Extending a lower bound as orbitals are added: 8 electrons in 7 orbitals of the molecule NC1=CNC1=O with its C2–C3 bond stretched to 1.70 Å

The molecule C₃H₄N₂O (SMILES NC1=CNC1=O, with its heavy atoms numbered from the left), with its C2–C3 bond stretched from 1.34 to 1.70 Å. Bond lengths in Å: C3–H9 1.07. We keep 8 electrons in 7 localized RHF/6-31G orbitals, and freeze the other 36. Filled in the mean field: 1 = σ(C3–H9), 2 = σ(C2–C3), 3 = sp(N4), 4 = π(C2–C3). Empty: 5 = π*(C2–C3), 6 = σ*(C2–C3), 7 = σ*(C3–H9).

Let a_p and b_p remove an up and a down electron from orbital p, and E_pq = a_p†a_q + b_p†b_q. Then H = Σ h_pq E_pq + ½ Σ (pq|rs) (E_pq E_rs − δ_qr E_ps) is defined by these rounded integrals, with h_pq = h_qp and (pq|rs) = (qp|rs) = (rs|pq). Any others are set to zero. That can drop small repulsion integrals, apart from their mean field, which we add to h. With that and the rounding, this H is only a model of the active space. Energies are in millihartree.
h11 = −3376, h22 = −3421, h33 = −2815, h44 = −2760, h55 = −2729, h66 = −2694, h77 = −2401, h12 = −92, h13 = 19, h14 = −14, h16 = 60, h17 = −384, h23 = 43, h24 = −111, h25 = −64, h26 = 202, h27 = −24, h34 = −147, h35 = 95, h36 = −63, h45 = 233, h46 = 19, h56 = 168, h57 = 45, h67 = 37
(11|11) = 703, (11|22) = 380, (11|33) = 264, (11|44) = 302, (11|55) = 391, (11|66) = 381, (11|77) = 652, (22|22) = 614, (22|33) = 279, (22|44) = 439, (22|55) = 438, (22|66) = 561, (22|77) = 379, (33|33) = 678, (33|44) = 262, (33|55) = 320, (33|66) = 278, (33|77) = 263, (44|44) = 422, (44|55) = 391, (44|66) = 431, (44|77) = 297, (55|55) = 436, (55|66) = 442, (55|77) = 381, (66|66) = 572, (66|77) = 377, (77|77) = 658
(15|15) = 31, (16|16) = 24, (17|17) = 158, (24|24) = 60, (25|25) = 27, (26|26) = 132, (27|27) = 17, (35|35) = 43, (45|45) = 107, (46|46) = 20, (56|56) = 47, (57|57) = 19, (67|67) = 19
(11|16) = 20, (11|17) = 16, (11|24) = 32, (11|26) = −98, (11|27) = 27, (11|34) = 25, (11|35) = −36, (11|36) = 23, (11|45) = −104, (11|56) = −59, (22|16) = −32, (22|17) = 86, (22|23) = −18, (22|24) = 16, (22|25) = 17, (22|35) = −43, (22|36) = 17, (22|46) = −31, (33|17) = 43, (33|24) = 15, (33|26) = −30, (33|27) = −15, (33|35) = 108, (33|36) = −18, (33|45) = −39, (33|56) = −27, (33|67) = 16, (44|16) = −16, (44|17) = 55, (44|26) = 27, (44|35) = −35, (44|45) = 36, (44|56) = 16, (55|17) = 86, (55|24) = 20, (55|26) = −29, (55|35) = −29, (55|45) = −34, (66|16) = −26, (66|17) = 88, (66|23) = −16, (66|25) = 25, (66|35) = −45, (66|36) = 15, (77|16) = 19, (77|24) = 36, (77|26) = −98, (77|27) = 22, (77|34) = 23, (77|35) = −33, (77|36) = 22, (77|45) = −99, (77|56) = −53
(12|26) = −16, (14|15) = −17, (15|57) = 21, (16|67) = 16, (17|24) = 16, (17|26) = −36, (17|45) = −32, (17|56) = −16, (17|67) = 15, (24|26) = −42, (24|45) = −47, (26|34) = −20, (26|45) = 84, (26|56) = 47, (34|45) = −25, (45|56) = 38

We have numbered the empty orbitals roughly in order of falling occupation, from a preliminary diagonalization of the whole active space. We begin with orbitals 1 to 5, dropping every term of H that has another, and then bring back the others one at a time. H, E₀, the operators and the sums over orbitals always refer to the orbitals kept so far.

E₀ is the lowest energy of this finite-basis H for 8 electrons with total spin 0. ⟨H⟩ is linear in the moments γ_pq = ⟨E_pq⟩ and Γ(pq|rs) = ⟨E_pq E_rs⟩ − δ_qr γ_ps, the spin-free one- and two-electron reduced density matrices (RDMs). As H is real, we can take the state to be real, with γ_pq = γ_qp and Γ(pq|rs) = Γ(rs|pq) = Γ(qp|sr). Minimizing ⟨H⟩ over all values of the moments that meet a chosen set of necessary conditions is a semidefinite program, and gives a lower bound (the variational 2-RDM method, or bootstrap).

Our operators are the excitations E_pq, the triplet excitations M_pq = √6 b_p†a_q, the singlet pairs S_pq = b_q a_p + b_p a_q, the triplet pairs T_pq = √6 a_q a_p, the hole pairs S† and T†, and c_p = √2 a_p and c†. The square roots only clear fractions. Averaging a state over all directions of its spin leaves γ and Γ unchanged, so we always do so, for trial states too. Then γ and Γ determine the averages of our operators' products. Normal ordering gives
⟨E_pq†E_rs⟩ = δ_pr γ_qs + Γ(qp|rs)
⟨M_pq†M_rs⟩ = 3δ_pr γ_qs − Γ(qp|rs) − 2Γ(qs|rp)
⟨S_pq†S_rs⟩ = Γ(pr|qs) + Γ(ps|qr)
For holes, add 2δ_pq w_rs + 2δ_rs w_pq − δ_ps w_rq − δ_rq w_ps to each Γ(pq|rs), where w = δ − γ.

The N-representability conditions that we impose are:
- Sum rules, two for the number of electrons and one for the total spin: Σ γ_pp = 8, Σ_r Γ(pq|rr) = 7γ_pq and Σ_r Γ(pr|rq) = −2γ_pq.
- Box bounds: 0 ≤ γ_pp ≤ 2, 0 ≤ Γ(pp|qq) ≤ 4, and any other γ is within ±1 and Γ within ±2.
- ⟨A†A⟩ ≥ 0 for each single operator A above.
- The square O†O has ⟨O†O⟩ ≥ 0 for every real combination O of the operators in a chosen basis, so that their moment matrix ⟨A†B⟩ is positive semidefinite. It has a block for each type of operator, and the constant 1 counts as type E. Complete blocks give the P (S, T), Q (S†, T†) and G (E, M) conditions. With only two holes, as at the start, Q alone would already be exact.

This H is small enough to diagonalize, so we do that first. To make a trial state, we take the main kets of the exact lowest state, and optimize and round their amplitudes. This trial state, which we don't normalize, gives an upper bound. In its kets, pq creates the singlet pair a_p†b_q† + a_q†b_p†, and pp creates a_p†b_p†.
ψ = 50|11 22 33 44⟩ − 10|11 22 33 55⟩ − 2|11 22 33 45⟩ − 2|11 22 34 55⟩ − 2|11 22 44 55⟩ + |11 25 33 44⟩ − |11 33 44 55⟩ − |22 33 44 55⟩
Its energy is U ≈ −14767.030, and its correlation energy, counted from its first ket, is 24. The orbitals hold 2.00, 2.00, 1.99, 1.92 and 0.09 electrons. By the gap we mean U minus the lower bound, and by a gain or loss a rise or fall of the lower bound. We also solve with complete blocks beforehand, and use that bound and E₀ to judge our progress and decide when to stop.

We start with the operators that come nearest to annihilating ψ, those whose ⟨A†A⟩ in ψ is under 0.3 times its average over all states with this number and spin:
Block E: all but the constant, E11, E22, E33, E44, E51, E52, E53 and E54
Block M: all but M51, M52, M53 and M54
Block S: S15, S25, S35, S45, S55
Block S†: all but S44† and S55†
Block T: T15, T25, T35, T45
Block c: c5
Block c†: all but c5†
The bound is then −15159.

At each step we look for single operators or small groups that would rule out the current minimizer, and shortlist them, mainly by cheap estimates that use ψ. We try each candidate by solving again, and keep the one that raises the bound most per operator. Those that we show or work through are picked afterwards: the winner, and a sample that favours large gains and violations. Choices are made before rounding, and ties or very near ties are broken arbitrarily. Gains, losses and computed bounds follow from the rounded gaps, so a very small gain or loss shows as zero. Moments, matrix entries, weights and other diagnostics are each rounded from unrounded values, so they can disagree in the last digits, or show as zero when small. Numbers are computed in floating point unless they are called proved. Proved bounds are rounded outwards, and the windows between them come from the printed numbers, as do percentages. By the minimizer we mean the optimal moments, taken near their analytic centre if they aren't unique.

The dual solution is a certificate: it writes ⟨H⟩ as the bound plus nonnegative terms, such as weighted squares. A term's slack is its value in ψ, so the slacks add up to the gap and show where the bound, or ψ, falls short. In a tight certificate, an operator's square can therefore have a large weight only if the operator nearly annihilates ψ. A certificate's split into squares isn't unique, so squares that we quote in different places can come from different splits. In tables, O combines the new operators, and perhaps some already in the basis, so that its square has a negative average at the minimizer.

Step 1. The gap is 392. We try 19 candidates, and show 6.
Slack in each block or other part of the certificate, leaving out any that rounds to zero: box bounds 372, single operators 6, E 5, M 6, S 1, S† 1, T 1.
The off-diagonal moments that lower the minimizer's energy most, relative to ψ, are Γ(45|45) = −2 (−0.38 in ψ; coefficient 107 in ⟨H⟩, counting every term with this moment), Γ(35|35) = −2 (−0.08 in ψ; coefficient 43 in ⟨H⟩), Γ(15|15) = −2 (−0.04 in ψ; coefficient 31 in ⟨H⟩) and Γ(25|25) = −2 (−0.04 in ψ; coefficient 27 in ⟨H⟩).
add | O | ⟨O†O⟩ | in ψ | gain
E54 | E45 + 0.6 E54 | −1.7 | 0.32 | 174
M51 | M15 − 0.6 M51 | −5.0 | 1.9 | 61
M54 | M45 − 0.6 M54 | −5.0 | 0.92 | 191
S22 | S55 + 0.6 S22 | −3.4 | 1.5 | 52
S44 | S55 + 0.6 S44 | −3.4 | 0.64 | 185
S55† | S11† + S22† + S55† | −12 | 3.5 | 199
We keep S55†, which puts a singlet pair into π*(C2–C3). To see why S33† and S55† go together, note that S33†|11 22 44 55⟩ = S55†|11 22 33 44⟩. These kets have amplitudes −2 and 50 in ψ, so they cancel in S33† + 0.04 S55†. Its square averages to 0 in ψ, against 0.0061 for S33† alone. The new certificate has S55† in the square of S33† + 0.72 S11† + 0.63 S22† + 0.07 S55†, with weight 148, and its cross terms with S55† supply all of the coefficient 43 of Γ(35|35) in ⟨H⟩.

Step 2. The gap is 193.1. We try 22 candidates, and show 4.
Slack by part: box bounds 173, E 8, M 11, S† 1.
Terms with most slack, taking at most one from each block: 107(2 + Γ(45|45)) has 173.
(a) The minimizer has Γ(45|45) = −2 (−0.38 in ψ; coefficient 107 in ⟨H⟩), Γ(44|44) = 2.00 and Γ(55|55) = 0.01. For O = S55 + 0.6 S44,
⟨O†O⟩ = 2Γ(55|55) + 0.72Γ(44|44) + 2.4Γ(45|45) = 0.02 + 1.44 − 4.80 = −3.34, against 0.64 in ψ.
Adding S44 would constrain Γ(45|45), whose box-bound term has slack 173. It gains 180.2.
(b) The minimizer has γ44 = 2.00, γ55 = 0.01 and Γ(45|54) = −0.01. For O = E45 + 0.6 E54,
⟨O†O⟩ = [γ55 + Γ(45|54)] + 0.36[γ44 + Γ(45|54)] + 1.2Γ(45|45) = 0.00 + 0.72 − 2.40 = −1.68, against 0.32 in ψ.
Adding E54 would constrain Γ(45|45), whose box-bound term has slack 173. It gains 176.7.
Gains from other candidates: M54 → 191.8; S44† → 192.8.
We keep S44†, which puts a singlet pair into π(C2–C3). Note that S44†|11 22 33 55⟩ = S55†|11 22 33 44⟩. These kets have amplitudes −10 and 50 in ψ, so they cancel in S44† + 0.2 S55†. Its square averages to 0 in ψ, against 0.15 for S44† alone. The new certificate has S44† in the square of S44† + 0.2 S55† + 0.16 S22† + 0.15 S45† + …, with weight 137, and its cross terms with S44† supply all of the coefficient 107 of Γ(45|45) in ⟨H⟩.

With 2 operators added, the gap is 0.310. We stop here, and accept this gap against the 0.248 that complete blocks would leave. We try removing each operator in turn, and drop 20 that add little. We keep these, with a gap of 0.325:
Block E: all but the constant, E11, E12, E22, E33, E44, E51, E52, E53 and E54
Block M: all but M11, M13, M31, M41, M51, M52, M53 and M54
Block S†: all but S23†

The sum-of-squares certificate for the conditions that we chose, rounded to rational numbers and verified in exact arithmetic, proves E₀ ≥ −14767.356.

With the trial state, we have proved −14767.356 ≤ E₀ ≤ −14767.030, a window of 0.326, or 1.4% of ψ's correlation energy. Our earlier diagonalization gave E₀ ≈ −14767.278, so the lower bound is off by 0.078 and the upper by 0.248.

Now bring back orbital 6, σ*(C2–C3). That can lower E₀, so the last lower bound need not hold.

As before, we first diagonalize H, solve with complete blocks, and make a trial state:
ψ = 200|11 22 33 44⟩ − 37|11 22 33 55⟩ − 17|11 33 44 66⟩ − 13|11 26 33 45⟩ − 11|11 22 33 45⟩ + 9|11 22 33 46⟩ + 8|11 25 33 44⟩ − 7|11 22 34 55⟩ − 7|11 22 44 55⟩ + 5|11 33 55 66⟩ − 4|22 33 44 55⟩ + 3|11 22 35 44⟩ − 3|11 26 33 55⟩ − 2|11 22 36 44⟩ − 2|11 25 33 66⟩ + 2|11 26 33 44⟩ − 2|11 33 44 55⟩ − 2|11 33 46 55⟩ − 2|22 33 44 66⟩ − |11 24 33 66⟩ − |11 26 34 55⟩ + |11 26 35 44⟩ + |11 33 44 56⟩ − |12 33 44 66⟩ + |16 22 33 45⟩ + |16 22 33 55⟩
Its energy is U ≈ −14797.887, and its correlation energy, counted from its first ket, is 55. The orbitals hold 2.00, 1.97, 1.99, 1.91, 0.10 and 0.04 electrons, each rounded separately.

With the basis that we have, the bound is −19166.

No operator in the basis acts on the new orbital yet. So for as long as box bounds account for over 30% of the gap, we try whole classes of operators that do, and keep the class that gains most per operator if it closes at least a fifth of the gap. The gap is 4368.
Slack by part: box bounds 4335, single operators 12, E 3, M 9, S† 9.
Terms with most slack: 168(2 + Γ(26|54)) has 347; 168(2 + Γ(26|45)) has 295; 138(2 − Γ(11|26)) has 267.
Off the diagonal, the energy is lowered most by Γ(11|26) = 2 (0.07 in ψ; coefficient −196 in ⟨H⟩), Γ(26|54) = −2 (0.06 in ψ; coefficient 168 in ⟨H⟩) and Γ(26|45) = −2 (−0.24 in ψ; coefficient 168 in ⟨H⟩).
add | gain
E16, E26, E36, E46, E56 | 1302
E16, E26, E36, E46, E56, E61, E62, E63, E64, E65, E66 | 2918
E61, E62, E63, E64, E65 | 1172
M16, M26, M36, M46, M56 | 2333
M16, M26, M36, M46, M56, M61, M62, M63, M64, M65, M66 | 3950
M61, M62, M63, M64, M65 | 1595
S16, S26, S36, S46, S56, S66 | 308
S16†, S26†, S36†, S46†, S56†, S66† | 2035
T16, T26, T36, T46, T56 | 2
T16†, T26†, T36†, T46†, T56† | 1
We keep M16, M26, M36, M46 and M56.

The gap is 2035.
Slack by part: box bounds 1752, single operators 140, E 11, M 39, S† 93.
Off the diagonal, the energy is lowered most by Γ(26|54) = −2 (0.06 in ψ; coefficient 168 in ⟨H⟩), Γ(26|45) = −2 (−0.24 in ψ; coefficient 168 in ⟨H⟩) and γ56 = −0.84 (−0.01 in ψ; coefficient 336 in ⟨H⟩).
add | gain
E16, E26, E36, E46, E56 | 853
E16, E26, E36, E46, E56, E61, E62, E63, E64, E65, E66 | 1900
E61, E62, E63, E64, E65 | 721
M61, M62, M63, M64, M65 | 1115
M61, M62, M63, M64, M65, M66 | 1617
S16, S26, S36, S46, S56, S66 | 151
S16†, S26†, S36†, S46†, S56†, S66† | 1326
T16, T26, T36, T46, T56 | 123
T16†, T26†, T36†, T46†, T56† | 64
We keep M61, M62, M63, M64, M65 and M66.

If a square averages to −v at the minimizer, forcing it up to zero should raise the bound by about kv²/2, where k is its stiffness. A new operator often gains more than that, since it allows other squares too. One extra solve gives the stiffness of every square: 1/k = gᵀ(∇²Φ)⁻¹g, where g is the gradient of that average with respect to the independent moments, and Φ = −μ Σ log det is the interior-point solver's barrier, summed over the blocks and scalar inequalities, at the central path's point with μ = gap/200. These estimates can be a poor guide, so we leave them out at steps where box bounds account for much of the gap, and out of a step's table, or its set of worked examples, if that has an estimate far above the gap.

Step 1. The gap is 418. We try 30 candidates, and show 11.
Slack by part: box bounds 38, single operators 1, E 3, M 321, S† 55.
Terms with most slack: the square of M25 − 0.62 M64 + 0.26 M55 − 0.21 M14 + … with weight 82 has 157; the square of S44† + 0.88 S55† − 0.49 S45† − 0.27 S25† + … with weight 30 has 51.
(a) The minimizer has Γ(25|46) = 2 (0.12 in ψ; coefficient 0 in ⟨H⟩), γ44 = 1.28, γ55 = 1.20, Γ(25|52) = −0.80 and Γ(46|64) = −0.14. For O = E25 − 0.8 E64,
⟨O†O⟩ = [γ55 + Γ(25|52)] + 0.64[γ44 + Γ(46|64)] − 1.6Γ(25|46) = 0.40 + 0.73 − 3.20 = −2.07, against 1.0 in ψ.
Adding E64 would give the enlarged matrix the lowest eigenvalue −1.4, whose eigenvector's square has stiffness 110, which suggests a gain of 108. It gains 94.
(b) The minimizer has γ66 = 0.50, Γ(22|66) = 0.41, Γ(26|45) = −1.73, Γ(26|62) = −0.27, Γ(44|55) = 1.34 and Γ(45|54) = −0.75. For O = M26 + 0.8 M54,
⟨O†O⟩ = [3γ66 − 2Γ(22|66) − Γ(26|62)] + 0.64[3γ44 − 2Γ(44|55) − Γ(45|54)] − 1.6[2Γ(25|46) + Γ(26|45)] = 0.95 + 1.22 − 3.63 = −1.46, against 3.7 in ψ.
Adding M54 would give eigenvalue −1.4 and stiffness 75, so we expect 74. It gains 68.
(c) For O = E26 + 0.9 E54,
⟨O†O⟩ = [γ66 + Γ(26|62)] + 0.81[γ44 + Γ(45|54)] + 1.8Γ(26|45) = 0.23 + 0.43 − 3.11 = −2.45, against 1.2 in ψ.
Adding E26 and E54 would give eigenvalue −2.0 and stiffness 230, so we expect 460, except that a gain can't exceed the gap. They gain 323, and separately they gain 73 and 19.
Gains from other candidates: E16 → 10; E26, E54 and E62 → 358; E26 and E62 → 272; E44 → 5; E54 and E62 → 225; E62 → 113; M31 → 9; T24† and T56† → 139.
We keep E26 and E54.

Step 2. The gap is 95.3. We try 30 candidates, and show 8.
Terms with most slack: the square of E26 + 0.51 E45 + 0.42 E54 − 0.3 E42 + … with weight 177 has 23; the square of M26 + 0.84 M44 + 0.54 M22 + 0.5 M33 + … with weight 59 has 22.
(a) The minimizer has Γ(26|45) = −0.52 (−0.24 in ψ; coefficient 168 in ⟨H⟩) and Γ(26|26) = −0.55 (−0.17 in ψ; coefficient 132 in ⟨H⟩). For A = E26, B = E45, C = E62 and D = E54,
⟨A†A⟩ = γ66 + Γ(26|62) = 0.27
⟨A†B⟩ = Γ(26|54) = −0.01, ⟨B†B⟩ = γ55 + Γ(45|54) = 0.26
⟨A†C⟩ = Γ(26|26) = −0.55, ⟨B†C⟩ = Γ(26|45) = −0.52, ⟨C†C⟩ = γ22 + Γ(26|62) = 1.66
⟨A†D⟩ = Γ(26|45) = −0.52, ⟨B†D⟩ = Γ(45|45) = −0.24, ⟨C†D⟩ = Γ(26|54) = −0.01, ⟨D†D⟩ = γ44 + Γ(45|54) = 1.46
So O = A + 0.8B + 0.5C + 0.4D has ⟨O†O⟩ = −0.47, against 0.27 in ψ.
Adding E62 would give eigenvalue −0.27 and stiffness 660, so we expect 24. It gains 35.6.
(b) The minimizer has Γ(14|46) = −0.44 (0.00 in ψ; coefficient 0 in ⟨H⟩), γ11 = 1.78, γ16 = −0.11, γ66 = 0.34, Γ(14|41) = −1.39 and Γ(46|64) = −0.12. For O = E46 + 0.9 E41,
⟨O†O⟩ = [γ66 + Γ(46|64)] + 0.81[γ11 + Γ(14|41)] + 1.8[γ16 + Γ(14|46)] = 0.22 + 0.32 − 0.99 = −0.45, against 0.090 in ψ.
Adding E46 would give eigenvalue −0.48 and stiffness 77, so we expect 8.9. It gains 18.2.
(c) The minimizer has Γ(16|44) = 0.80 (0.00 in ψ; coefficient −32 in ⟨H⟩), Γ(11|44) = 3.07 and Γ(44|66) = 0.37. For O = M46 + 0.9 M41,
⟨O†O⟩ = [3γ66 − 2Γ(44|66) − Γ(46|64)] + 0.81[3γ11 − 2Γ(11|44) − Γ(14|41)] + 1.8[3γ16 − Γ(14|46) − 2Γ(16|44)] = 0.40 + 0.48 − 2.68 = −1.80, against 0.25 in ψ.
Adding M41 would give eigenvalue −1.2 and stiffness 30, so we expect 22. It gains 21.2.
Gains from other candidates: E33 → 3.5; E36 → 13.4; M13 → 7.9; S66† → 14.9; T14† and T46† → 14.4.
We keep E62, which moves an electron from σ(C2–C3) to σ*(C2–C3).

Step 3. The gap is 59.7. We try 29 candidates, and show 7.
Terms with most slack: the square of M14 − 0.59 M46 − 0.44 M66 − 0.38 M22 + … with weight 34 has 14; the square of E26 + 0.58 E45 + 0.33 E54 − 0.26 E34 + … with weight 170 has 9.
Off the diagonal, the energy is lowered most by γ45 = −0.21 (−0.08 in ψ; coefficient 466 in ⟨H⟩), γ26 = −0.05 (0.04 in ψ; coefficient 404 in ⟨H⟩), Γ(16|44) = 0.73 (0.00 in ψ; coefficient −32 in ⟨H⟩) and Γ(26|44) = −0.38 (0.05 in ψ; coefficient 54 in ⟨H⟩).
add | lowest eigenvector of the enlarged matrix | eigenvalue −v | eigenvector's square in ψ | k | kv²/2 | gain
M13 | 0.8 M13 − 0.5 M16 − 0.3 M63 + 0.2 M23 + … | −0.86 | 0.50 | 2.3 | 0.9 | 9.3
M31 | 0.7 M31 − 0.7 M36 − 0.08 M61 + 0.06 M32 + … | −1.7 | 0.04 | 5.7 | 8.2 | 18.0
M41 | 0.7 M46 + 0.6 M41 − 0.1 M16 − 0.1 M42 + … | −1.2 | 0.13 | 27 | 19 | 21.0
M53 | 0.6 M46 − 0.4 M56 − 0.3 M36 − 0.2 M53 + … | −0.10 | 0.21 | 110 | 0.6 | 2.3
S36† | 0.7 S13† + 0.7 S36† − 0.04 S44† − 0.04 S33† + … | −0.55 | 0.004 | 70 | 11 | 14.9
S46†, S56†, S66† | 0.6 S14† − 0.5 S46† − 0.4 S11† + 0.3 S56† + … | −0.66 | 0.24 | 50 | 11 | 22.1
T14†, T46† | 0.8 T14† + 0.6 T46† | −1.3 | 0.09 | 15 | 13 | 14.6
We keep M41, which moves an electron from σ(C3–H9) to π(C2–C3) and flips its spin. The new certificate has M41 in the square of M46 + 0.52 M14 − 0.5 M55 + 0.22 M41 + …, with weight 45, and its cross terms with M41 supply 59 of the coefficient 120 of γ16 in ⟨H⟩.

Step 4. The gap is 38.7. We try 32 candidates.
Slack by part: single operators 0.8, E 11.8, M 20.3, S† 5.8.
Terms with most slack: the square of E26 + 0.49 E45 + 0.32 E54 − 0.25 E42 + … with weight 192 has 9; the square of M66 − 0.99 M26 + 0.82 M65 + 0.65 M45 + … with weight 15 has 7; the square of S44† + 0.78 S35† + 0.71 S33† + 0.7 S11† + … with weight 20 has 5.
As a check, we then solve for each operator not yet in block E, with these gains: the constant → 3.6; E11 → 1.5; E12 → 0.5; E16 → 6.2; E22 → 3.7; E33 → 3.4; E36 → 2.1; E44 → 5.8; E46 → 3.5; E51 → 0.4; E52 → 0.1; E53 → 0.8; E56 → 1.7; E61 → 0.7; E63 → 0.4; E64 → 1.6; E65 → 4.7; E66 → 3.5.
And for each not yet in block M: M11 → 0.0; M13 → 4.6; M31 → 2.3; M51 → 1.3; M52 → 1.6; M53 → 2.4; M54 → 4.0.
And for each not yet in block S†: S16† → 4.7; S23† → 1.4; S26† → 4.1; S36† → 1.3; S46† → 1.0; S56† → 2.3; S66† → 4.9.
The best of these is also the best of our candidates. We keep E16, which moves an electron from σ*(C2–C3) to σ(C3–H9). Since E16 puts an electron into the nearly full σ(C3–H9), it nearly annihilates ψ, and its square averages to only 0.0005 there. The new certificate has E16 in the square of E16 + 0.86 E15 − 0.63 E13 + 0.28 E24 + …, with weight 31, and its cross terms with E16 supply 54 of the coefficient 336 of γ56 in ⟨H⟩.

Steps 5 to 13, showing only what we keep:
step | gap | add | O | ⟨O†O⟩ | in ψ | gain
5 | 32.5 | E44 | E26 + 0.9 E45 + 0.4 E54 + 0.3 E44 + 0.3 E62 | −0.24 | 0.33 | 4.8
6 | 27.72 | E11 | E26 − 0.4 E11 + 0.4 E44 + 0.2 E54 + 0.2 E62 | −0.10 | 0.058 | 6.22
7 | 21.50 | S66† | S22† + 0.7 S44† + 0.2 S55† + 0.2 S66† | −0.13 | 0.066 | 4.55
8 | 16.95 | E65 | E24 + 0.7 E65 | −0.053 | 0.024 | 3.92
9 | 13.03 | M52 | M22 − 0.8 M55 + 0.6 M66 − 0.4 M45 + 0.16 M52 | −0.035 | 0.084 | 1.13
10 | 11.90 | E53 | E26 − 0.9 E35 − 0.5 E34 + 0.2 E54 + 0.16 E62 − 0.1 E53 | −0.0090 | 0.025 | 1.06
11 | 10.84 | 1 | E55 + 0.95 E44 + 0.7 E32 + 0.6 E25 − 0.2 E43 − 2 | −0.015 | 0.012 | 0.92
12 | 9.92 | E33 | E16 − 0.6 E11 + 0.6 E33 | −0.012 | 0.0040 | 1.52
13 | 8.40 | E56 | E24 + 0.9 E56 + 0.6 E65 | −0.048 | 0.033 | 1.27

With 25 operators added, the gap is 7.13. We stop here to keep the program small. We try removing each operator in turn, and drop E31, E41, M63, S13†, S14† and S15†, which add little. The gap is then 7.55.

The sum-of-squares certificate for the conditions that we chose, rounded to rational numbers and verified in exact arithmetic, proves E₀ ≥ −14805.44.

With the trial state, we have proved −14805.44 ≤ E₀ ≤ −14797.88, a window of 7.56, or 14% of ψ's correlation energy. Our earlier diagonalization gave E₀ ≈ −14798.43, so the lower bound is off by 7.01 and the upper by 0.55.

Now bring back orbital 7, σ*(C3–H9).

As before, we first diagonalize H, solve with complete blocks, and make a trial state:
ψ = 200|11 22 33 44⟩ − 36|11 22 33 55⟩ − 17|22 33 44 77⟩ − 16|11 33 44 66⟩ − 12|11 26 33 45⟩ − 10|11 22 33 45⟩ + 9|11 22 33 46⟩ + 8|11 25 33 44⟩ − 7|11 22 34 55⟩ − 7|11 22 44 55⟩ + 5|11 33 55 66⟩ − 4|22 33 44 55⟩ + 3|11 22 35 44⟩ − 3|11 26 33 55⟩ + 3|17 22 33 45⟩ + 3|17 26 33 44⟩ + 3|22 33 55 77⟩ − 2|11 25 33 66⟩ + 2|11 26 33 44⟩ − 2|11 33 44 55⟩ − 2|11 33 46 55⟩ − 2|22 33 44 66⟩ + |11 22 33 57⟩ − |11 26 34 55⟩ − |11 33 44 77⟩ + |16 22 33 45⟩ − |17 26 33 55⟩ − |17 33 45 66⟩ + |26 33 45 77⟩ + |33 44 66 77⟩
Its energy is U ≈ −14813.399, and its correlation energy, counted from its first ket, is 70. The orbitals hold 1.98, 1.97, 1.99, 1.91, 0.09, 0.03 and 0.02 electrons, each rounded separately.

With the basis that we have, the bound is −17906.

The gap is 3093.
Off the diagonal, the energy is lowered most by Γ(45|77) = 2 (0.00 in ψ; coefficient −198 in ⟨H⟩), Γ(17|66) = −2 (0.00 in ψ; coefficient 176 in ⟨H⟩), Γ(17|55) = −2 (0.00 in ψ; coefficient 172 in ⟨H⟩) and Γ(17|22) = −2 (0.00 in ψ; coefficient 172 in ⟨H⟩).
add | gain
E17, E27, E37, E47, E57, E67 | 1607
E17, E27, E37, E47, E57, E67, E71, E72, E73, E74, E75, E76, E77 | 3047
E71, E72, E73, E74, E75, E76 | 1474
M17, M27, M37, M47, M57, M67 | 1568
M17, M27, M37, M47, M57, M67, M71, M72, M73, M74, M75, M76, M77 | 2766
M71, M72, M73, M74, M75, M76 | 1315
S17, S27, S37, S47, S57, S67, S77 | 320
S17†, S27†, S37†, S47†, S57†, S67†, S77† | 1043
T17, T27, T37, T47, T57, T67 | 136
T17†, T27†, T37†, T47†, T57†, T67† | 13
We keep E17, E27, E37, E47, E57 and E67.

The gap is 1486.
Slack by part: box bounds 1149, single operators 8, E 217, M 87, S† 25.
Off the diagonal, the energy is lowered most by Γ(45|77) = 2 (0.00 in ψ; coefficient −198 in ⟨H⟩), Γ(17|66) = −2 (0.00 in ψ; coefficient 176 in ⟨H⟩) and Γ(17|22) = −2 (0.00 in ψ; coefficient 172 in ⟨H⟩).
add | gain
E71, E72, E73, E74, E75, E76 | 673
E71, E72, E73, E74, E75, E76, E77 | 1440
M17, M27, M37, M47, M57, M67 | 914
M17, M27, M37, M47, M57, M67, M71, M72, M73, M74, M75, M76, M77 | 1389
M71, M72, M73, M74, M75, M76 | 611
S17, S27, S37, S47, S57, S67, S77 | 558
S17†, S27†, S37†, S47†, S57†, S67†, S77† | 918
T17, T27, T37, T47, T57, T67 | 109
T17†, T27†, T37†, T47†, T57†, T67† | 52
We keep E71, E72, E73, E74, E75, E76 and E77.

Step 1. The gap is 46.3. We try 30 candidates, and show 10.
Slack by part: box bounds 12.9, single operators 1.2, E 21.3, M 4.7, S† 6.2.
(a) The minimizer has Γ(17|17) = −0.35 (−0.17 in ψ; coefficient 158 in ⟨H⟩), Γ(11|11) = 1.941 (1.98 in ψ), γ11 = 1.962, γ77 = 0.04 and Γ(77|77) = 0. For O = S11† + 0.2 S77†,
⟨O†O⟩ = [4 − 4γ11 + 2Γ(11|11)] + 0.04[4 − 4γ77 + 2Γ(77|77)] + 0.8Γ(17|17) = 0.034 + 0.154 − 0.280 = −0.092, against 0.056 in ψ.
Adding S77† gains 11.5.
(b) The minimizer has Γ(17|66) = −2 (0.00 in ψ; coefficient 176 in ⟨H⟩), γ66 = 0.06, Γ(11|66) = 0.07, Γ(16|61) = −0.05, Γ(16|67) = 0.00, Γ(66|77) = 0.05 and Γ(67|76) = −0.01. For O = M16 − M76,
⟨O†O⟩ = [3γ66 − 2Γ(11|66) − Γ(16|61)] + [3γ66 − 2Γ(66|77) − Γ(67|76)] + 2[Γ(16|67) + 2Γ(17|66)] = 0.09 + 0.09 − 8.00 = −7.82, against 0.10 in ψ.
Adding M76 gains 9.0.
Gains from other candidates: E36 → 6.3; E66 → 8.6; M27 → 8.0; M37 and M67 → 12.3; S16 and S67 → 7.9; S27† → 8.1; T13, T16 and T67 → 10.1; T12† and T27† → 7.7.
We keep S77†, which puts a singlet pair into σ*(C3–H9). Note that S11†|22 33 44 77⟩ = S77†|11 22 33 44⟩. These kets have amplitudes −17 and 200 in ψ, so they cancel in S11† + 0.085 S77†. Its square averages to 0.0024 in ψ, against 0.030 for S11† alone. The new certificate has S77† in the square of S11† + 0.2 S22† + 0.13 S77† + 0.08 S12† + …, with weight 128, and its cross terms with S77† supply 66 of the coefficient 158 of Γ(17|17) in ⟨H⟩.

Step 2. The gap is 34.8. We try 30 candidates, and show 13.
Terms with most slack: 4.0(2 + Γ(17|66)) has 8; 2.0(2 + Γ(11|36)) has 4.0.
(a) The minimizer has Γ(17|66) = −2 (0.00 in ψ; coefficient 176 in ⟨H⟩), Γ(11|66) = 0.08, Γ(16|61) = −0.05, Γ(16|67) = 0.00, Γ(66|77) = 0.03 and Γ(67|76) = 0.00. For O = S16 + S67,
⟨O†O⟩ = [Γ(11|66) + Γ(16|61)] + [Γ(66|77) + Γ(67|76)] + 2[Γ(16|67) + Γ(17|66)] = 0.03 + 0.03 − 4.00 = −3.94, against 0.03 in ψ.
Adding S16 and S67 gains 7.9.
(b) The minimizer has Γ(17|22) = 1.96 (0.00 in ψ; coefficient 172 in ⟨H⟩), γ22 = 1.95, γ77 = 0.03, Γ(11|77) = 0.02, Γ(12|27) = 0.03, Γ(17|71) = 0.01 and Γ(22|22) = 1.92. For O = M17 + M22,
⟨O†O⟩ = [3γ77 − 2Γ(11|77) − Γ(17|71)] + [3γ22 − 3Γ(22|22)] − 2[2Γ(12|27) + Γ(17|22)] = 0.04 + 0.09 − 4.04 = −3.91, against 0.10 in ψ.
Adding M17 gains 9.6.
(c) The minimizer has γ66 = 0.06. For O = M16 − M76,
⟨O†O⟩ = [3γ66 − 2Γ(11|66) − Γ(16|61)] + [3γ66 − 2Γ(66|77) − Γ(67|76)] + 2[Γ(16|67) + 2Γ(17|66)] = 0.07 + 0.12 − 8.00 = −7.81, against 0.10 in ψ.
Adding M76 gains 9.2.
Gains from other candidates: E12 → 1.2; E22 → 8.5; E36 → 6.0; E63 → 3.7; E66 → 8.5; M11 → 5.7; M27 → 8.0; M67 → 8.8; S27† → 8.1; T13, T16 and T67 → 10.0.
We keep M17, which moves an electron from σ*(C3–H9) to σ(C3–H9) and flips its spin. Since M17 takes an electron from the nearly empty σ*(C3–H9), it nearly annihilates ψ, and its square averages to only 0.042 there. The new certificate has M17 in the square of M55 − 0.92 M17 + 0.48 M66 + 0.44 M44 + …, with weight 11, and its cross terms with M17 supply 40 of the coefficient 42 of Γ(15|57) in ⟨H⟩.

Steps 3 to 11, showing only what we keep:
step | gap | add | O | ⟨O†O⟩ | in ψ | gain
3 | 25.24 | M11 | M11 − M36 | −3.8 | 0.01 | 5.88
4 | 19.36 | E36 | E36 − 0.9 E16 | −0.085 | 0.0009 | 1.95
5 | 17.41 | E12 | E12 + 0.9 E47 − 0.8 E32 | −0.10 | 0.020 | 1.27
6 | 16.14 | M71 | M17 − 0.3 M55 − 0.1 M71 | −0.031 | 0.0085 | 0.88
7 | 15.26 | M76 | M76 − 0.9 M44 − 0.6 M66 | −0.13 | 0.17 | 0.82
8 | 14.44 | E52 | E17 − 0.4 E56 − 0.2 E42 + 0.1 E71 + 0.04 E52 − 0.04 E62 | −0.0010 | 0.0038 | 0.72
9 | 13.72 | E22 | E67 − 0.4 E22 + 0.4 E33 + 0.4 E76 + 0.2 E65 | −0.0092 | 0.033 | 0.51
10 | 13.21 | M67 | M46 + M67 | −0.32 | 0.073 | 0.45
11 | 12.76 | E64 | E25 − 0.1 E64 − 0.05 E44 | −0.0072 | 0.0076 | 0.79

With 24 operators added, the gap is 11.97. We stop here, and accept this gap against the 6.78 that complete blocks would leave. We try removing each operator in turn, and drop 9 that add little. We keep these, with a gap of 12.62:
Block E: all but E23, E31, E41, E46, E51, E61, E63, E66 and E73
Block M: all but M13, M23, M27, M31, M37, M43, M47, M51, M53, M54, M57, M61, M63, M72, M73, M74, M75 and M77
Block S†: S11†, S22†, S33†, S35†, S44†, S45†, S55†, S66†, S77†

The sum-of-squares certificate for the conditions that we chose, rounded to rational numbers and verified in exact arithmetic, proves E₀ ≥ −14826.03. These are some of its main squares:
weight | operator | slack
396 | E17 − 0.2 E77 − 0.12 E11 + 0.6 + … | 0.5
346 | E77 + 0.93 E11 + 0.4 E33 − 3.3 + … | 1.4
284 | E26 + 0.25 E45 + 0.16 E54 − 0.16 + … | 0.8
159 | S11† + 0.1 S77† − 0.05 S45† + 0.05 S55† + … | 1.0
90 | E45 − 0.27 E24 + 0.23 E44 − 0.78 + … | 0.6
The sum E11 + E77 counts the electrons in σ(C3–H9) and σ*(C3–H9) together, and that number fluctuates much less than its parts: its variance is 0.0021 in ψ, against 0.030 for E77 alone.

With the trial state, we have proved −14826.03 ≤ E₀ ≤ −14813.39, a window of 12.64, or 18% of ψ's correlation energy. Our earlier diagonalization gave E₀ ≈ −14815.00, so the lower bound is off by 11.03 and the upper by 1.61.

Here is a summary, with the gaps that complete blocks would leave, alone and with the T1 and T2 conditions (⟨O†O + OO†⟩ ≥ 0 for every cubic O):
orbitals | operators kept | gap | with P, Q and G | with T1 and T2 too
5 | 47 | 0.325 | 0.248 | 0.248
6 | 66 | 7.55 | 3.09 | 0.618
7 | 81 | 12.62 | 6.78 | 1.814